The 6gσ level of NeH¹⁰⁺ at R = 4 bohr

An electron in ℝ³ has H = −½Δ − 10/r_A − 1/r_B in atomic units, with A and B fixed 4 apart. In ξ = (r_A+r_B)/4 and η = (r_B−r_A)/4, 6gσ has axial angular momentum m = 0, one node in ξ and 4 nodes in η. We enclose the 6gσ eigenvalue E.

Bounds are rounded outwards (lower ones down, upper ones up). Gaps and percentages come from the printed numbers, unless stated otherwise.

At R = 0 the level is the 6g state of charge 11, at −121/72. 2sσ, 3pσ, 4dσ, 5fσ and 6gσ never cross, so at large R they end at −25/2 (n = 2 on A), −50/9 (n = 3 on A), −25/8 (n = 4 on A), −2 (n = 5 on A) and −25/18 (n = 6 on A), 6gσ with parabolic numbers n₁ = 1, n₂ = 4.

With E = −(1/8)p², 2r_Ar_B(H−E) splits into
X = −∂(ξ²−1)∂ + p²(ξ²−1) − 44ξ on ξ > 1 and Y = −∂(1−η²)∂ + p²(1−η²) − 36η on |η| < 1.
Let α be X's second eigenvalue, and β Y's fifth. Both grow with p, and they cancel at the p of 6gσ. So any p and λ with α ≥ λ ≥ −β prove E ≥ −(1/8)p², and the reverse inequalities prove the reverse.

For a lower bound take p = 3.82 and λ = −35, and put ν = 44/2p = 1100/191 and x = 7.64(ξ−1). Expand in Laguerre functions, f = e^(−x/2) Σ cₖLₖ(x). X is the diagonal 15.28(k+1/2) − ν(ν−1) − 44, plus D†D with D = x d/dx + x/2 − 909/191. D†D is a sum of squares that link neighbouring k. Dropping the squares that reach k ≥ 4 can only lower X + 35. It leaves a diagonal tail ≥ 32.3 and this form, exact in the proof and rounded here:
−28.77c₀² − 13.49c₁² + 1.791c₂² + 17.07c₃² + (4.759c₀ + c₁)² + (3.759c₁ + 2c₂)² + (2.759c₂ + 3c₃)².
Gaussian elimination, here and below on the exact form, gives the pivots −6.12 (c₀), 5.34 (c₁), 2.83 (c₂), 1.83 (c₃). Each negative one counts an eigenvalue under λ, and with one negative pivot, α ≥ −35.

On series Σ (2l+1)uₗPₗ(η) of Legendre polynomials, Y − 35 has the form Σ [(2l+1)(l²+l−71)uₗ² + 36(l+1)(uₗ−uₗ₊₁)² + 14.5924(l+1)(l+2)(uₗ−uₗ₊₂)²/(2l+3)]. Dropping the squares that reach l ≥ 10 leaves a tail ≥ 39 and this symmetric 10×10 band matrix:
l | diagonal | to l+1 | to l+2 | pivot
0 | −25.27 | −36 | −9.728 | −25.3
1 | −81.49 | −72 | −17.51 | −30.2
2 | −110.3 | −108 | −25.02 | 5.40
3 | −111.1 | −144 | −32.43 | −1123
4 | −70.19 | −180 | −39.80 | 26.1
5 | 24.57 | −216 | −47.14 | −1028
6 | 185.3 | −252 | −54.48 | 338
7 | 423.9 | −288 | −61.80 | 269
8 | 683.5 | −324 | – | 282
9 | 746.8 | – | – | 169
With 4 negative pivots, β ≥ 35 and E ≥ −(1/8)(3.82)² ≥ −1.825.

For an upper bound keep every square, but set the coefficients with k ≥ 4 or l ≥ 10 to zero, which can only raise α and β. At p = 3.77, λ = −35.4 and ν = 2200/377, X + 35.4 gives
−29.28c₀² − 14.20c₁² + 0.8820c₂² + 15.96c₃² + (4.836c₀ + c₁)² + (3.836c₁ + 2c₂)² + (2.836c₂ + 3c₃)² + (1.836c₃)²,
with pivots −5.90 (c₀), 5.48 (c₁), 2.18 (c₂), −4.82 (c₃), so α < −35.4. Y − 35.4 gives Σ [(2l+1)(l²+l−71.4)uₗ² + 36(l+1)(uₗ−uₗ₊₁)² + 14.2129(l+1)(l+2)(uₗ−uₗ₊₂)²/(2l+3)]:
l | diagonal | to l+1 | to l+2 | pivot
0 | −25.92 | −36 | −9.475 | −25.9
1 | −83.14 | −72 | −17.06 | −33.2
2 | −113.2 | −108 | −24.36 | −5.26
3 | −115.2 | −144 | −31.58 | 1042
4 | −75.47 | −180 | −38.76 | −7.40
5 | 18.10 | −216 | −45.92 | 4083
6 | 177.6 | −252 | −53.06 | 263
7 | 415.1 | −288 | −60.20 | 188
8 | 742.6 | −324 | – | 127
9 | 1172 | – | – | −317
With 5 negative pivots, β < 35.4 and E < −1.776.

Keeping N Laguerre and L Legendre terms, and tuning p, gives these bounds on E. The spreads are the distances between the two bounds on α, and on β, at the true p.
N | L | α spread | β spread | lower | upper | gap/(−E) | time
0 | 0 | – | – | −13.6 | none | – | 6 ms
3 | 6 | 2 | 20 | −3.51 | −1.41 | 117% | 8 ms
3 | 8 | 2 | 2 | −1.95 | −1.68 | 15% | 9 ms
4 | 10 | 0.08 | 0.3 | −1.810 | −1.785 | 1.4% | 8 ms
5 | 12 | 0.0003 | 0.004 | −1.78958 | −1.78928 | 0.017% | 10 ms
5 | 14 | 0.0003 | 2×10⁻⁵ | −1.789336 | −1.789314 | 0.0012% | 10 ms
6 | 14 | 6×10⁻⁸ | 2×10⁻⁵ | −1.7893228 | −1.7893217 | 6.1×10⁻⁵% | 9 ms
6 | 16 | 6×10⁻⁸ | 3×10⁻⁸ | −1.7893217722 | −1.7893217671 | 2.9×10⁻⁷% | 10 ms
The first row, with no squares, solves 6p + 22/p − 484/p² = 60. With long cuts but one whole group of squares omitted, the bound is −5.37 without 36(1−η) (200% too low), −2.54 without p²(1−η²) (42% too low) and −2.42 without D†D (35% too low).

Uncertified, the eigenfunctions of X and Y for 6gσ have ⟨ξ⟩ = 1.528, ⟨ξ²⟩ = 2.595, ⟨η⟩ = −0.376 and ⟨η²⟩ = 0.499. So ⟨1/r_A⟩ = (1/2)(1.528 − 0.376)/(2.595 − 0.499) = 0.275, ⟨1/r_B⟩ = (1/2)(1.528 + 0.376)/(2.595 − 0.499) = 0.454. Their unrounded values give ⟨−½Δ⟩ = 1.41 and, by the virial theorem, dE/dR = 0.095.

Changing the number of η nodes from 4, cuts that reach a gap of 0.01% before rounding give:
level | ξ, η nodes | p | N | L | E
2sσ | 1, 0 | 10 | 3 | 12 | [−12.734, −12.732]
3pσ | 1, 1 | 6.8 | 3 | 13 | [−5.8006, −5.8004]
4dσ | 1, 2 | 5.2 | 4 | 13 | [−3.3975, −3.3973]
5fσ | 1, 3 | 4.3 | 5 | 13 | [−2.3213, −2.3212]
6gσ | 1, 4 | 3.8 | 5 | 13 | [−1.7894, −1.7893]
7hσ | 1, 5 | 3.3 | 6 | 13 | [−1.3861, −1.3860]